The best order of 7 unequal inverse-square repellers in a linear harmonic trap

7 classical particles move on the x axis: 5 of kind A (charge q = 1, trap energy 0.5x²) and 2 of kind B (charge q = 1, trap energy 1.5x²). A pair at distance r adds qq′/r². Find the order in the ground state, and enclose its energy E₀.

Bounds, including the cost of other orders, are rounded outwards (lower ones down, upper ones up), and the closest rival's energy down and its slack up. Percentages come from the printed bounds.

Clusters first. Write each trap energy as kx²/2. The k total 11, so Lagrange's identity bounds the trap energy below by Σ_pairs kk′r²/22, and each pair can be minimized alone.
pair | number | energy | best r | minimum
AA | 10 | (1/22)r² + 1/r² | 2.166 | 0.4264
AB | 10 | (3/22)r² + 1/r² | 1.646 | 0.7385
BB | 1 | (9/22)r² + 1/r² | 1.25 | 1.2792
So E₀ ≥ 12.92. The sum of a triple's three such pair energies has the minimum (certified as below) AAA 1.567 (×10), ABA 2.023 (×20), ABB 3.102 (×5). Each pair lies in 5 triples, and dividing the total by 5 gives E₀ ≥ 14.32. The 35 clusters of 4, divided by 10, give 16.44. The 21 clusters of 5, divided by 10, give 18.28.

In a fixed order each pair energy is convex in x′ − x, so it lies above its tangent at trial positions, a constant force 2qq′/r³. The particles then decouple. With G the net force on one from the others, minimizing kx²/2 − Gx gives E ≥ E_trial − Σ (kx − G)²/(2k) for that whole order. Take AAABBAA at −2.75, −1.79, −0.94, −0.14, 0.63, 1.51, 2.51. For each later particle, a row gives the distance, the pair energy and the force on that particle.
A₁ | 0.96, 1.0851, 2.261 | 1.81, 0.3052, 0.337 | 2.61, 0.1468, 0.112 | 3.38, 0.0875, 0.052 | 4.26, 0.0551, 0.026 | 5.26, 0.0361, 0.014
A₂ | 0.85, 1.3841, 3.257 | 1.65, 0.3673, 0.445 | 2.42, 0.1708, 0.141 | 3.3, 0.0918, 0.056 | 4.3, 0.0541, 0.025
A₃ | 0.8, 1.5625, 3.906 | 1.57, 0.4057, 0.517 | 2.45, 0.1666, 0.136 | 3.45, 0.084, 0.049
B₄ | 0.77, 1.6866, 4.381 | 1.65, 0.3673, 0.445 | 2.65, 0.1424, 0.107
B₅ | 0.88, 1.2913, 2.935 | 1.88, 0.2829, 0.301
A₆ | 1, 1, 2
particle | G | kx | slack
A₁ | −2.802 | −2.75 | 0.0014
A₂ | −1.663 | −1.79 | 0.0081
A₃ | −1.014 | −0.94 | 0.0027
B₄ | −0.47 | −0.42 | 0.00042
B₅ | 1.855 | 1.89 | 0.00020
A₆ | 1.598 | 1.51 | 0.0039
A₇ | 2.496 | 2.51 | 9.8×10⁻⁵
The rows' pair energies sum to 1.7158 + 2.0681 + 2.2188 + 2.1963 + 1.5742 + 1, and the trap adds 10.7400. The minimum for AAABBAA is therefore in [21.496, 21.514].

trial for AAABBAA | lower | upper | gap/E₀
equal spacing 0.9 from −2.8, matched to the equilibrium | 18.6 | 21.9 | 15%
equilibrium rounded to 0.1 | 20.1 | 21.6 | 7.0%
equilibrium rounded to 0.01 | 21.496 | 21.514 | 0.084%
equilibrium rounded to 0.001 | 21.512590 | 21.512612 | 0.00010%
Measured from the final upper bound, the cluster bounds leave 40%, 33%, 24% and 15%.

The closest rival, AABABAA, taken at −2.61, −1.62, −0.75, 0, 0.75, 1.62, 2.61, has the unbalanced forces 0.032, −0.062, 0.062, 0, −0.062, 0.062, −0.032, so it can't go below its energy less its slack, 22.217 − 0.007 = 22.21. Certifying all 12 orders (up to reflection) at their equilibria, in interval arithmetic, took 0.02 s.
rank | order | spacings | E, at least
1 | AAABBAA | 0.97, 0.84, 0.80, 0.77, 0.89, 1.00 | 21.512608
2 | AABABAA | 0.99, 0.87, 0.75, 0.75, 0.87, 0.99 | 22.217
3 | AAABABA | 0.96, 0.83, 0.79, 0.75, 0.76, 1.05 | 23.08
4 | AAAABBA | 0.95, 0.82, 0.77, 0.75, 0.78, 1.06 | 23.14
5 | AABAABA | 0.98, 0.86, 0.73, 0.73, 0.74, 1.04 | 23.93
6 | AAAABAB | 0.94, 0.81, 0.76, 0.74, 0.76, 0.77 | 25.77
7 | ABAAABA | 1.03, 0.73, 0.72, 0.72, 0.73, 1.03 | 25.78
8 | AAABAAB | 0.95, 0.83, 0.78, 0.73, 0.74, 0.75 | 25.87
9 | AAAAABB | 0.93, 0.80, 0.75, 0.73, 0.72, 0.80 | 26.54
10 | AABAAAB | 0.97, 0.85, 0.72, 0.72, 0.73, 0.74 | 26.86
11 | ABAAAAB | 1.02, 0.72, 0.71, 0.71, 0.72, 0.73 | 28.82
12 | BAAAAAB | 0.72, 0.71, 0.69, 0.69, 0.71, 0.72 | 31.96
The first equilibrium's energy is at most 21.512609. So 21.512608 ≤ E₀ ≤ 21.512609, and the ground state is AAABBAA. Any inequivalent order costs at least 0.70 more, about 3.3% of E₀.